Order of two Bloch levels at Γ in a hexagonal lattice with plane group p3m1

A particle in the infinite continuum has H = −∇² + V, with

V = −0.1 C₁ + 0.1 C₂ + 0.1 C₃ + 0.1 C₄
C₁ = cos x + cos y + cos(x − y)
C₂ = sin x − sin y − sin(x − y)
C₃ = cos 2x + cos 2y + cos(2x − 2y)
C₄ = sin 2x − sin 2y − sin(2x − 2y)

The coordinates are the phases bᵢ·r of the cell's reciprocal basis, so ∇² = ∂x² + ∂x∂y + ∂y², with energies in units of ħ²b₁²/2m. Reciprocal vectors G = (h, j) have integer entries, and |G|² = h² + hj + j².

At Bloch vector k = (0, 0), sector A is odd under (x, y) → (−x + y, y) and (x, x − y). Sector B is even under (−x + y, y) and (−y, −x). Bound their lowest levels, E_A and E_B, and Δ = E_B − E_A.

Bounds and percentage ranges are rounded outwards (lower limits down, upper ones up). Percentages and bounds on Δ come from the printed numbers.

Term by term V ≥ −(0.1×3 + 0.1×3 + 0.1×3 + 0.1×3) = −1.2, and subdividing the cell proves V ≥ v = −0.551.

Sector A has symmetrized waves of kinetic energy 3, 7, 7, …, of which ten are needed.

function | kinetic energy t | mean square
f₁ = sin(2x − y) − sin(x − 2y) − sin(x + y) | 3 | 3/2
f₂ = cos(3x − 2y) − cos(3x − y) − cos(2x − 3y) + cos(2x + y) + cos(x − 3y) − cos(x + 2y) | 7 | 3
f₃ = sin(3x − 2y) + sin(3x − y) − sin(2x − 3y) − sin(2x + y) − sin(x − 3y) − sin(x + 2y) | 7 | 3
f₄ = sin(4x − 2y) − sin(2x − 4y) − sin(2x + 2y) | 12 | 3/2
f₅ = cos(4x − 3y) − cos(4x − y) − cos(3x − 4y) + cos(3x + y) + cos(x − 4y) − cos(x + 3y) | 13 | 3
f₆ = sin(4x − 3y) + sin(4x − y) − sin(3x − 4y) − sin(3x + y) − sin(x − 4y) − sin(x + 3y) | 13 | 3
f₇ = cos(5x − 3y) − cos(5x − 2y) − cos(3x − 5y) + cos(3x + 2y) + cos(2x − 5y) − cos(2x + 3y) | 19 | 3
f₈ = sin(5x − 3y) + sin(5x − 2y) − sin(3x − 5y) − sin(3x + 2y) − sin(2x − 5y) − sin(2x + 3y) | 19 | 3
f₉ = cos(5x − 4y) − cos(5x − y) − cos(4x − 5y) + cos(4x + y) + cos(x − 5y) − cos(x + 4y) | 21 | 3
f₁₀ = sin(5x − 4y) + sin(5x − y) − sin(4x − 5y) − sin(4x + y) − sin(x − 5y) − sin(x + 4y) | 21 | 3

C₁f₁ = (1/2) f₃
C₂f₁ = (1/2) f₂
C₃f₁ = −(1/2) f₃ + (1/2) f₆
C₄f₁ = (1/2) f₂ + (1/2) f₅
Vf₁ = 0.1 f₂ − 0.1 f₃ + 0.05 f₅ + 0.05 f₆
C₁f₂ = −(1/2) f₂ + (1/2) f₅
C₂f₂ = f₁ − (1/2) f₃ + f₄ − (1/2) f₆
C₃f₂ = −(1/2) f₅ − (1/2) f₇ + (1/2) f₉
C₄f₂ = f₁ − (1/2) f₆ + (1/2) f₈ − (1/2) f₁₀
Vf₂ = 0.2 f₁ + 0.05 f₂ − 0.05 f₃ + 0.1 f₄ − 0.1 f₅ − 0.1 f₆ − 0.05 f₇ + 0.05 f₈ + 0.05 f₉ − 0.05 f₁₀

So f₁ has energy θ = 3, and squared couplings (after normalization) w₂ = 0.1²×2 = 0.02, w₃ = 0.1²×2 = 0.02, w₅ = 0.05²×2 = 0.005 and w₆ = 0.05²×2 = 0.005. Orthogonal to f₁ and f₂, H ≥ t + v ≥ 7 − 0.551 = 6.449. So E = 2.9882 is a lower bound if the Schur complement of H − E on f₁ and f₂ is nonnegative. Each other function lowers that by at most the product of its couplings over t + v − E, which leaves 3/2 × [[a, b], [b, c]], with
a = 0.0118 − 0.02/3.4608 − 0.01/9.4608 ≥ 0.00496
c = 8.1236 − 0.005/3.4608 − 0.01/8.4608 − 0.04/9.4608 − 0.01/15.4608 − 0.01/17.4608 ≥ 8.11552
|b| = |0.2 − 0.01/3.4608 + 0.02/9.4608| ≤ 0.19923
As a > 0 and ac ≥ b², E_A ≥ 2.9882. From above, f₁ + u f₂ has energy (3 + 0.4 u + 14.1 u²)/(1 + 2 u²), and u = −0.025 gives E_A ≤ 2.9951.

Sector B starts at t = 0, 1, 1, …, of which ten are needed.

function | t | mean square
g₁ = 1 | 0 | 1
g₂ = cos x + cos y + cos(x − y) | 1 | 3/2
g₃ = sin x − sin y − sin(x − y) | 1 | 3/2
g₄ = cos(2x − y) + cos(x − 2y) + cos(x + y) | 3 | 3/2
g₅ = cos 2x + cos 2y + cos(2x − 2y) | 4 | 3/2
g₆ = sin 2x − sin 2y − sin(2x − 2y) | 4 | 3/2
g₇ = cos(3x − 2y) + cos(3x − y) + cos(2x − 3y) + cos(2x + y) + cos(x − 3y) + cos(x + 2y) | 7 | 3
g₈ = sin(3x − 2y) − sin(3x − y) + sin(2x − 3y) − sin(2x + y) − sin(x − 3y) + sin(x + 2y) | 7 | 3
g₉ = cos 3x + cos 3y + cos(3x − 3y) | 9 | 3/2
g₁₀ = sin 3x − sin 3y − sin(3x − 3y) | 9 | 3/2

C₁g₁ = g₂
C₂g₁ = g₃
C₃g₁ = g₅
C₄g₁ = g₆
Vg₁ = −0.1 g₂ + 0.1 g₃ + 0.1 g₅ + 0.1 g₆
C₁g₂ = (3/2) g₁ + g₂ + g₄ + (1/2) g₅
C₂g₂ = −g₃ + (1/2) g₆
C₃g₂ = (1/2) g₂ + g₄ + (1/2) g₇ + (1/2) g₉
C₄g₂ = (1/2) g₃ − (1/2) g₈ + (1/2) g₁₀
Vg₂ = −0.15 g₁ − 0.05 g₂ − 0.05 g₃ − 0.05 g₅ + 0.05 g₆ + 0.05 g₇ − 0.05 g₈ + 0.05 g₉ + 0.05 g₁₀

Here θ = 0, and w₂ = 0.1²×(3/2) = 0.015, w₃ = 0.1²×(3/2) = 0.015, w₅ = 0.1²×(3/2) = 0.015 and w₆ = 0.1²×(3/2) = 0.015. Keeping g₁ and g₂, with E = −0.0509 below 1 − 0.551:
a = 0.0509 − 0.015/0.4999 − 0.03/3.4999 ≥ 0.01232
c = 1.50135 − 0.00375/0.4999 − 0.0075/3.4999 − 0.015/6.4999 − 0.0075/8.4999 ≥ 1.48851
|b| = |−0.15 + 0.0075/0.4999| ≤ 0.135
As a > 0 and ac ≥ b², E_B ≥ −0.0509. From above, g₁ + u g₂ has energy (−0.3 u + 1.425 u²)/(1 + 1.5 u²), and u = 0.1 gives E_B ≤ −0.0155.

So far −3.046 ≤ Δ ≤ −3.0037, which already puts B lower. Now let P project on a sector's n functions of least kinetic energy, listed above or not. Ritz's upper bound ignores the rest. Schur's lower bound keeps the couplings to them, but lowers V to −0.551 among them. Aronszajn's lowers W = V + 0.551 ≥ 0 to WP(PWP)⁻¹PW, and also bounds the second level, which Temple's inequality needs.

sector | n | Ritz (upper) | Schur | Aronszajn | Temple | (upper − best lower)/splitting | time
A | 1 | 3.000 | 2.987 | 2.987 | 2.985 | 0.43% | 4 ms
A | 3 | 2.9902 | 2.9889 | 2.9889 | 2.9873 | 0.043% | 4 ms
A | 8 | 2.9890383 | 2.9890367 | 2.9890367 | 2.9890314 | 5.3×10⁻⁵% | 4 ms
B | 1 | 0.000 | −0.067 | −0.061 | −0.134 | 2.0% | 4 ms
B | 3 | −0.0278 | −0.0372 | −0.0370 | −0.0617 | 0.30% | 4 ms
B | 8 | −0.036115 | −0.036146 | −0.036146 | −0.036393 | 0.0010% | 4 ms

Hence −3.0251843 ≤ Δ ≤ −3.0251517, and B is lower. Among all the levels at this k (uncertified), E_A is band 11 and E_B is band 1.

First-order perturbation theory gives Δ = −3. Second order gives 3 − 0.04/4 − 0.01/10 ≈ 2.989000 for A, which is provably too low, by 0.0012% to 0.0013% of |Δ|. For B it gives 0 − 0.03/1 − 0.03/4 ≈ −0.037500, which is provably too low, by 0.044% to 0.046% of |Δ|.

Against E_B ≈ −0.036144 (from a more precise calculation), at n = 3 the Ritz value, −0.027898, is 0.008246 too high and the Schur bound, −0.037125, is 0.000981 too low. The omitted part of the state has mean kinetic energy 4.0 and mean potential −0.15 (uncertified), where the bound assumes −0.551. Giving every omitted function the least of their kinetic energies, 3, makes the Schur bound −0.040900, which multiplies its error by 4.8. Using the floor −1.2 instead makes the Schur bound −0.039222, which multiplies its error by 3.1.